How strongly is ⁴⁰Ca–²⁰²Hg bound?

Let ρ = r/(4.2 Å) > 0 be the scaled separation in ⁴⁰Ca–²⁰²Hg, and u = 1/ρ. At rotational quantum number J, in cm⁻¹,

H = −B d²/dρ² + BJ(J + 1)u² + V, B = 0.02865, V = −107u⁶ − 4820u⁸ + 9445u¹⁰ − 6311u¹² + 1466u¹⁴.

B belongs to the reduced mass 33.36 daltons. V was fitted to counterpoise-corrected CCSD(T) energies in a diffuse triple-zeta basis from 3.5 to 12.2 Å (rms error 0.8% of the depth), so its coefficients are not the true long-range constants. The rounded numbers define H, whose continuum starts at 0.

Bound the lowest energy E at J = 0, and find the highest J at which H has a negative eigenvalue. All claims are about this model, not about experiment.

Bounds, including the tabulated min U and any figure marked "at least" or "at most", are rounded outwards (lower ones down, upper ones up). The percentages below come from the printed numbers.

V is lowest at u = 0.9962 (r = 4.216 Å), so E ≥ −327.08. The harmonic quantum there is 24.38. For any W(u), H = B(−d/dρ + W)(d/dρ + W) + U at J = 0, with U = V − 0.02865(W² + u² dW/du), so E ≥ min U. The wall 1466u¹⁴ keeps U bounded below only if W has degree at most 7, with a top coefficient of at most 227 in size. With a constant and one power, the bounds and their slack (the distance to the best upper bound below, −314.9954) are:

W | min U | slack/zero-point energy (12.1)
106 − 107u | −324.1 | 75%
105 − 107u² | −321.1 | 50%
105 − 108u³ | −318.1 | 26%
94 − 96.8u⁴ | −316.4 | 12%
68.4 − 71u⁵ | −317.4 | 20%
51.1 − 53.4u⁶ | −318.4 | 28%
39 − 40.7u⁷ | −319.4 | 36%

The best of these has U ≈ −253.151 + 521.384u⁴ + 11.093u⁵ − 107.000u⁶ − 5088.457u⁸ + 9445.000u¹⁰ − 6311.000u¹² + 1466.000u¹⁴, with minima −253.15 at u = 0, −316.37 at u = 0.99 and −315.55 at u = 1.17. Each row below adds the power for which the search found the highest bound (the time is for its last solution alone):

added | W | min U | slack | time
u⁷ | 104.995 − 118.1u⁴ + 9.9u⁷ | −315.86 | 7.1% | 300 ms
u | 54.6403 + 118.156u − 228.3526u⁴ + 52.3045u⁷ | −315.023 | 0.23% | 300 ms
u⁶ | −59.3148 + 347.797u − 579.835u⁴ + 474.4943u⁶ − 186.4028u⁷ | −315.007 | 0.096% | 200 ms
u⁵ | −104.59 + 441.255u − 815.825u⁴ + 256.801u⁵ + 425.077u⁶ − 205.981u⁷ | −315.0042 | 0.073% | 200 ms
u³ | −6.117 − 252.94u + 5456.022u³ − 12088.058u⁴ + 9681.58u⁵ − 2955.904u⁶ + 162.146u⁷ | −314.9984 | 0.025% | 300 ms
u² | none better found | – | – | 300 ms

From above, ρ^426 exp(−422.4ρ) has ⟨uⁿ⟩ = 844.8ⁿ(852 − n)!/852!. Its kinetic energy is 6.0068 and ⟨V⟩ = −103.4981 − 4654.5336 + 9148.9001 − 6161.1932 + 1449.3297, so E ≤ −314.988. With the same exponential, Ritz's method gives −314.9954 with ρ^425 to ρ^428. The dissociation energy of ⁴⁰Ca–²⁰²Hg thus lies in [314.9954, 314.9984] cm⁻¹, at least 96.3% of the well's depth. The harmonic level, min V plus half the quantum or −314.89, is too high by at least 0.10.

Rotation unbinds the pair once 0.02865J(J + 1) + U/u² ≥ 0 everywhere. With W = 0, V/u² ≥ −354.367, which rules out J ≥ 111. With W = 91.1u − 117.5u⁴,

U/u² ≈ −240.3824 + 626.8190u³ − 107.0000u⁴ − 5215.5491u⁶ + 9445.0000u⁸ − 6311.0000u¹⁰ + 1466.0000u¹² ≥ −346.5277,

and 0.02865·110·111 = 349.8165 rules out J ≥ 110. At J = 109, 60 powers of ρ give an energy of at most −0.596. So the last bound rotational level of ⁴⁰Ca–²⁰²Hg has J = 109.

Gaps and ratios use the printed bounds unless stated. Intermediate decimals and uncertified values are each rounded from full precision. The final lower bound is that of the W with 7 adjustable terms.